The 4fδ level of He⁺ beside an antiproton at R = 15 bohr

An electron in ℝ³ has H = −½Δ − 2/r_A + 1/r_B in atomic units, with A and B fixed 15 apart. In ξ = (r_A+r_B)/15 and η = (r_B−r_A)/15, 4fδ has axial angular momentum m = 2, no node in ξ and one node in η. We enclose the 4fδ eigenvalue E.

Bounds are rounded outwards (lower ones down, upper ones up). Gaps and percentages come from the printed numbers, unless stated otherwise.

At R = 0 the level is the 4f state of charge 1, at −1/32. At large R, 4fδ becomes A's n = 4 parabolic state with n₁ = 0, n₂ = 1, at −1/8.

With E = −(2/225)p², 2r_Ar_B(H−E) splits into
X = −∂(ξ²−1)∂ + 4/(ξ²−1) + p²(ξ²−1) − 15ξ on ξ > 1 and Y = −∂(1−η²)∂ + 4/(1−η²) + p²(1−η²) − 45η on |η| < 1.
Let α be X's lowest eigenvalue, and β Y's second. Both grow with p, and they cancel at the p of 4fδ. So any p and λ with α ≥ λ ≥ −β prove E ≥ −(2/225)p², and the reverse inequalities prove the reverse.

For a lower bound take p = 2.6 and λ = −5.05, and put ν = 15/2p = 75/26 and x = 5.2(ξ−1). Expand in Laguerre functions, f = x e^(−x/2) Σ cₖLₖ⁽²⁾(x), whose squared norms go as the binomials C(k+2,2). X is the diagonal 10.4(k+3/2) − ν(ν−1) − 15, plus D†D with D = x d/dx + x/2 − 49/26, minus 10.4/(x+10.4). D†D is a sum of squares that link neighbouring k. The last term is −1 plus more squares, since f²x/(x+10.4) is the minimum of (f−d)² + xd²/10.4 over a second series d with coefficients dₖ. Dropping the squares that reach k ≥ 2 can only lower X + 5.05. It leaves a diagonal tail ≥ 20.0 and this form, exact in the proof and rounded here:
−0.7864c₀² + 28.84c₁² + (0.8846c₀ + 3c₁)² + (c₀ − d₀)² + 3(c₁ − d₁)² + 0.2885(d₀ − d₁)².
Gaussian elimination, here and below on the exact form, gives the pivots 1.29 (d₀), 0.220 (c₀), 3.00 (d₁), 8.80 (c₁). Each negative one counts an eigenvalue under λ, and with no negative pivot, α ≥ −5.05.

On series Σ (2l+1)uₗPₗ⁽²⁾(η) of associated Legendre functions, Y − 5.05 has the form Σ C(l+2,4)[(2l+1)(l²+l−50.05)uₗ² + 45(l+3)(uₗ−uₗ₊₁)² + 6.76(l+3)(l+4)(uₗ−uₗ₊₂)²/(2l+3)]. Dropping the squares that reach l ≥ 11 leaves a tail ≥ 81.95 and this symmetric 9×9 band matrix:
l | diagonal | to l+1 | to l+2 | pivot
2 | 33.72 | −225 | −28.97 | 33.7
3 | 401.0 | −1350 | −157.7 | −1100
4 | 2563 | −4725 | −516.2 | 4703
5 | 11074 | −12600 | −1310 | 6784
6 | 36980 | −28350 | −2839 | 11648
7 | 103117 | −56700 | −5511 | 21002
8 | 251713 | −103950 | −9862 | 54605
9 | 538148 | −178200 | – | 269441
10 | 811243 | – | – | 660978
With one negative pivot, β ≥ 5.05 and E ≥ −(2/225)(2.6)² ≥ −0.06009.

For an upper bound keep every square, but set the coefficients with k ≥ 2 or l ≥ 11 to zero, which can only raise α and β. At p = 2.58, λ = −5.1 and ν = 125/43, X + 5.1 gives
−0.9635c₀² + 28.07c₁² + (0.9070c₀ + 3c₁)² + 3(−0.09302c₁)² + (c₀ − d₀)² + 3(c₁ − d₁)² + 0.2907(d₀ − d₁)² + 1.163d₁²,
which is about −2.0 at (d₀, c₀, d₁, c₁) = (7, 9, 0, −1), so α < −5.1. Y − 5.1 gives Σ C(l+2,4)[(2l+1)(l²+l−50.1)uₗ² + 45(l+3)(uₗ−uₗ₊₁)² + 6.6564(l+3)(l+4)(uₗ−uₗ₊₂)²/(2l+3)]:
l | diagonal | to l+1 | to l+2 | pivot
2 | 33.03 | −225 | −28.53 | 33.0
3 | 396.8 | −1350 | −155.3 | −1136
4 | 2548 | −4725 | −508.3 | 4623
5 | 11032 | −12600 | −1290 | 6646
6 | 36883 | −28350 | −2796 | 11021
7 | 102918 | −56700 | −5427 | 16075
8 | 251340 | −103950 | −9711 | −8466
9 | 554068 | −178200 | – | 2.42×10⁶
10 | 1.126×10⁶ | – | – | 1.14×10⁶
With 2 negative pivots, β < 5.1 and E < −0.05916.

Keeping N Laguerre and L Legendre terms, and tuning p, gives these bounds on E. The spreads are the distances between the two bounds on α, and on β, at the true p.
N | L | α spread | β spread | lower | upper | gap/(−E) | time
0 | 0 | – | – | −0.592 | none | – | 6 ms
2 | 3 | 0.0002 | 33 | −0.242 | −0.028 | 358% | 8 ms
2 | 5 | 0.0002 | 9 | −0.0922 | −0.0542 | 64% | 8 ms
2 | 7 | 0.0002 | 0.5 | −0.0615 | −0.0595 | 3.3% | 7 ms
2 | 9 | 0.0002 | 0.004 | −0.059740 | −0.059726 | 0.023% | 7 ms
2 | 11 | 0.0002 | 9×10⁻⁶ | −0.05972795 | −0.05972718 | 0.0013% | 8 ms
3 | 11 | 2×10⁻⁶ | 9×10⁻⁶ | −0.059727370 | −0.059727329 | 6.9×10⁻⁵% | 8 ms
4 | 13 | 7×10⁻⁸ | 8×10⁻⁹ | −0.05972733344 | −0.05972733316 | 4.7×10⁻⁷% | 8 ms
The first row, with no squares, solves 6p + 7.5/p − 56.25/p² = 49. With long cuts but one whole group of squares omitted, the bound is −0.255 without 45(1−η) (327% too low), −0.0847 without p²(1−η²) (42% too low), −0.0618 without D†D (3.5% too low) and −0.06055 without the differences of the dₖ (1.4% too low).

Uncertified, the eigenfunctions of X and Y for 4fδ have ⟨ξ⟩ = 1.658, ⟨ξ²⟩ = 2.889, ⟨η⟩ = 0.501 and ⟨η²⟩ = 0.343. So ⟨1/r_A⟩ = (2/15)(1.658 + 0.501)/(2.889 − 0.343) = 0.113, ⟨1/r_B⟩ = (2/15)(1.658 − 0.501)/(2.889 − 0.343) = 0.0606. Their unrounded values give ⟨−½Δ⟩ = 0.106 and, by the virial theorem, dE/dR = −0.0031.

Going through the united atom's n = 4 shell, cuts that reach a gap of 0.01% before rounding give:
level | ξ, η nodes | p | N | L | E
4sσ | 3, 0 | 3.1 | 8 | 9 | [−0.084119, −0.084112]
4pσ | 2, 1 | 2.9 | 5 | 11 | [−0.075086, −0.075082]
4pπ | 2, 0 | 3.0 | 6 | 9 | [−0.080079, −0.080072]
4dσ | 1, 2 | 2.6 | 3 | 12 | [−0.059528, −0.059526]
4dπ | 1, 1 | 2.8 | 4 | 10 | [−0.068473, −0.068468]
4dδ | 1, 0 | 2.9 | 4 | 9 | [−0.074885, −0.074878]
4fσ | 0, 3 | 1.9 | 4 | 12 | [−0.030557, −0.030555]
4fπ | 0, 2 | 2.3 | 3 | 11 | [−0.047490, −0.047487]
4fδ | 0, 1 | 2.6 | 2 | 10 | [−0.059729, −0.059727]
4fφ | 0, 0 | 2.8 | 3 | 8 | [−0.068128, −0.068123]
This proves 4sσ < 4pπ < 4pσ < 4dδ < 4dπ < 4fφ < 4fδ < 4dσ < 4fπ < 4fσ.